Two-mode Dicke model of 2 + 4 qubits with a diamagnetic term

Qubits with Pauli matrices X, Y, Z form groups of N = 2 and 4, and Σₛ sums over group s. They couple to two untruncated modes through q = a + a†, q′ = b + b† and yₛ = ΣₛXᵢ/√Nₛ. In units of a's quantum,
H = a†a + 2.25b†b + 0.25Σ₁Zᵢ + Σ₂Zᵢ + 0.1q² + 0.6qy₁ + 0.25qy₂ − 0.6q′y₁ + 0.3q′y₂.
Enclose the ground energy E over all spin sectors, and ⟨q²⟩.

Bounds are rounded outwards (lower ones down, upper ones up), and product states' energies are rounded up. Gaps come from the printed numbers.

With |A|² = A†A, a†a = |a − a†|²/4 + q²/4 − 1/2, so the commuting coordinates x = (q, q′, y₁, y₂) have the potential xᵀKx/4, with K = [1.4, 0, 1.2, 0.5; 0, 2.25, −1.2, 0.6; 1.2, −1.2, 0, 0; 0.5, 0.6, 0, 0]. The qubits' splittings are Δ = 0.5, 2. If each group were an oscillator (Holstein–Primakoff), the squared frequencies would be the eigenvalues of diag(1, 2.25, 0.5, 2)(K + diag(0, 0, 0.5, 2)), so z⁴ − 10.7125z³ + 31.093125z² − 15.982125z − 13.8439125 = 0 and z ≈ −0.437, 1.44, 3.59, 6.12. A negative root means that ⟨X⟩ = 0 is unstable at large N, so there is no estimate. A product state with ⟨X⟩ = 0.954, 0.044, and each mode in its best Gaussian state, gives E ≤ −4.820. Ritz's method on 7440 permutation-symmetric states about ⟨X⟩ = 0 gives E ≤ −4.940, a gain of C ≈ 0.120.

From below, subtract |A|²/4 for one operator A on each mode and each qubit, as if the ground state were a Gaussian in x.
For a: A = (a − a†) + 1.12q + 0.001q′ + 0.929y₁ + 0.162y₂. Its commutator leaves (1.12 − 1)/2 = 0.06.
For b: A = 1.5(b − b†) + 0.001q + 1.476q′ − 0.756y₁ + 0.215y₂. Its commutator leaves (2.214 − 2.25)/2 = −0.018.
For a qubit of group 1: A = −icY + 1.308(X − y₁/√2) + (0.302q − 0.164q′ + 0.522y₁ + 0.001y₂)/√2. Its own X has the weight 1.308 + (0.522 − 1.308)/2 = 0.915, so c = 0.5/0.915 ≈ 0.54645 makes the commutator supply 0.25Z. In the sum over the group, Σ(X − y/√N)² = N − y² and its cross terms cancel, so the group costs 2(c² + 1.308²)/4 ≤ 1.005.
For a qubit of group 2: A = −icY + 1.426(X − y₂/√4) + (0.226q + 0.201q′ + 0.008y₁ + 1.399y₂)/√4. Its own X has the weight 1.426 + (1.399 − 1.426)/4 = 1.41925, so c = 2/1.41925 ≈ 1.4092, and the cost is 4(c² + 1.426²)/4 ≤ 4.02.
Let W's rows be the linear forms in x that end each A. What is left of K is
K + diag(0, 0, 1.308², 1.426²) − WᵀW = [0.003319, 0.001506, 0.000824, 0.001869; 0.001506, 0.004126, −0.001073, 0.001463; 0.000824, −0.001073, 0.003739, 0.000328; 0.001869, 0.001463, 0.000328, 0.003805].
That is positive semidefinite, with the nonzero pivots 0.0033, 0.0034, 0.0029, 0.0026, so E ≥ 0.06 − 0.018 − 1.005 − 4.02 = −4.983.

With more digits, and with parts of W left out:
restriction | lower bound | gap/C | time
no x in the modes' A (adiabatic) | −6.538 | 13 | 10 ms
W diagonal | −6.136 | 10 | 10 ms
no q or q′ in the qubits' A | −5.067 | 1.1 | 10 ms
no y in the modes' A | −5.507 | 4.7 | 10 ms
no restriction | −4.978 | 0.32 | 10 ms

Re-optimized squares give H + 0.05q² ≥ −4.882 and H − 0.05q² ≥ −5.1. Subtracting E ≤ −4.94 and dividing shows 1.16 ≤ ⟨q²⟩ ≤ 3.2 in the ground state, where a's vacuum has 1.

With one thing changed, and C taken afresh in each row:
change | product state's ⟨X⟩ | its energy | oscillator estimate | E | gap/C
mode–qubit couplings × 0.25 | 0, 0 | −4.408392 | −4.431591 | [−4.430945, −4.430882] | 0.0028
× 0.5 | 0, 0 | −4.4083 | −4.5356 | [−4.5084, −4.5066] | 0.018
× 0.75 | 0.847, 0.02 | −4.511 | unstable | [−4.676, −4.662] | 0.093
× 1.5 | 0.991, 0.136 | −5.842 | unstable | [−6.007, −5.949] | 0.54
× 2 | 0.997, 0.379 | −7.392 | unstable | [−7.605, −7.548] | 0.37
each N × 4 | 0.954, 0.044 | −19.558 | unstable | [−19.681, −19.618] | 1.1
each N × 20 | 0.954, 0.044 | −98.156 | unstable | [−98.270, −98.215] | 0.93